A four-state model of the C5–C6 π bond order in pyrazinium, bounded by hand

Pyrazinium, C₄H₅N₂⁺, is the planar ring NH–CH–CH–N–CH–CH, numbered 1 to 6 in that order. The ring atoms lie on a circle in the yz plane, with z pointing from its centre to N1 and numbers increasing from +z towards +y, and outside bonds are radial. Its bonds, and their symmetric copies, are N1–C2 = 1.34, C2–C3 = 1.40, C3–N4 = 1.33, N–H = 1.01 and C–H = 1.09 Å. Take the Coulomb Hamiltonian Ĥ of 6 π electrons (36 more are frozen) in 6 orbitals: π₁² π₂² π₃² of Hartree–Fock (RHF) in cc-pVDZ, and the 3 virtual π combinations closest to the STO-3G space. A is the C5–C6 π bond order, ½(u†v + v†u) summed over spin, for their atomic p_x orbitals u and v, averaged over its C₂v images. Atomic orbitals are the valence STO-3G functions, projected on the active orbitals and Löwdin-orthogonalized.

Keep only the RHF determinant Φ and the normalized parts π₃² → π₅² of ĤΦ, π₂ → π₄ of AΦ and π₂ π₃ → π₄ π₅ of ĤΦ. In that order, rounding defines a finite model. With rows separated by semicolons, the energy above Φ's, in 0.01 Eh, is
H = [0, 8, 0, 9; 8, 64, 0, 2; 0, 0, 42, −2; 9, 2, −2, 80],
and A = 0.6589 + 0.01B, with
B = [0, 0, 12, 0; 0, −100, 0, 0; 12, 0, 12, −3; 0, 0, −3, −38].
Enclose ⟨B⟩ in the lowest eigenvector ψ of H, whose eigenvalue is E₀. Bounds are rounded outwards.

The bounds on s² and 2sΔ, and the second proof's energy U, are rounded up before they are used. Widths and the percentage come from the printed numbers.

Without its first row and column, H has Gershgorin discs that start at 64 − 2 = 62, 42 − 2 = 40 and 80 − 2 − 2 = 76. By interlacing, its second eigenvalue is at least β = 40. The discs of B give −100 ≤ B ≤ 27. A trial vector with mean energy U and variance σ² is within an angle of ψ whose sine s obeys s² ≤ σ²/(σ² + (β − U)²). If B has mean b and variance Δ² in it, splitting ψ along and across it gives b − 2sΔ − s²(b + 100) ≤ ⟨B⟩ ≤ b + 2sΔ + s²(27 − b).

Φ itself has U = b = 0, σ² = 8² + 9² = 145 and Δ² = 12² = 144. So s² ≤ 145/(145 + 40²) ≈ 0.0831, 2sΔ ≤ 6.92, and ⟨B⟩ lies in [−16, 10].

First-order perturbation theory gives (1, −8/64, 0/42, −9/80), and 20 times that rounds to v = (20, −2, 0, −2). Then v·v = 408, Hv = (−34, 28, 4, 16) and Bv = (0, 200, 246, 76), so U = −768/408 ≈ −1.88235, σ² = 2212/408 − U² ≈ 1.8783, b = −552/408 ≈ −1.353 and Δ² = 106292/408 − b² ≈ 258.7. So s² ≤ 1.8783/(1.8783 + 41.882²) ≈ 0.00107, 2sΔ ≤ 1.06, and ⟨B⟩ lies in [−2.6, −0.2].

Correcting each entry but the first by its residual over H_ii − U gives (20, −2 − 24.2/65.9, −4/43.9, −2 − 12.2/81.9), and 5 times that rounds to v = (100, −12, 0, −11). Then v·v = 10265, Hv = (−195, 10, 22, −4) and Bv = (0, 1200, 1233, 418), so U = −19576/10265 ≈ −1.907063, σ² = 38625/10265 − U² ≈ 0.12590, b = −18998/10265 ≈ −1.851 and Δ² = 3135013/10265 − b² ≈ 302.0. So s² ≤ 0.12590/(0.12590 + 41.907²) ≈ 7.17×10⁻⁵, 2sΔ ≤ 0.295, and ⟨B⟩ lies in [−2.16, −1.55].

A second proof needs no gap. If H + λB − L is positive, its mean in ψ gives λ⟨B⟩ ≥ L − E₀ ≥ L − U, with U = −1.907 from the last v. Each L is just under the lowest eigenvalue of H + λB, found numerically, at the best of 12 round λ of each sign. For λ = 0.02 and L = −1.9494 that matrix is [1.9494, 8, 0.24, 9; 8, 63.9494, 0, 2; 0.24, 0, 44.1894, −2.06; 9, 2, −2.06, 81.1894]. Eliminating from the last row up, exactly but shown rounded, leaves [0.95173, 7.7783, 0.46835; 7.7783, 63.90013, 0.05075; 0.46835, 0.05075, 44.13713], then [0.94676, 7.77776; 7.77776, 63.90007], and finally 0.94676 − 7.77776²/63.90007 ≈ 7×10⁻⁵. All pivots are positive, so ⟨B⟩ ≥ (−1.9494 + 1.907)/0.02 = −2.12.

For λ = −0.02 and L = −1.8733 that matrix is [1.8733, 8, −0.24, 9; 8, 67.8733, 0, 2; −0.24, 0, 43.6333, −1.94; 9, 2, −1.94, 82.6333]. Eliminating from the last row up, exactly but shown rounded, leaves [0.89307, 7.78217, −0.02871; 7.78217, 67.82489, 0.04695; −0.02871, 0.04695, 43.58775], then [0.89305, 7.7822; 7.7822, 67.82484], and finally 0.89305 − 7.7822²/67.82484 ≈ 0.0001. All pivots are positive, so ⟨B⟩ ≤ (−1.8733 + 1.907)/(−0.02) = −1.685.

The second proof's interval is 1.4 times narrower than the first proof's best. Together they put ⟨B⟩ in [−2.12, −1.685], and this model's ⟨A⟩ in [0.6377, 0.64205]. Diagonalization (uncertified) gives E₀ = −1.9090, a second eigenvalue of 41.9 against β = 40, and ⟨B⟩ = −1.903, of whose size the width is 23%. With all ¹A₁ states of these orbitals, ⟨A⟩ would be 0.619; the bounds cover neither the truncation nor the rounding.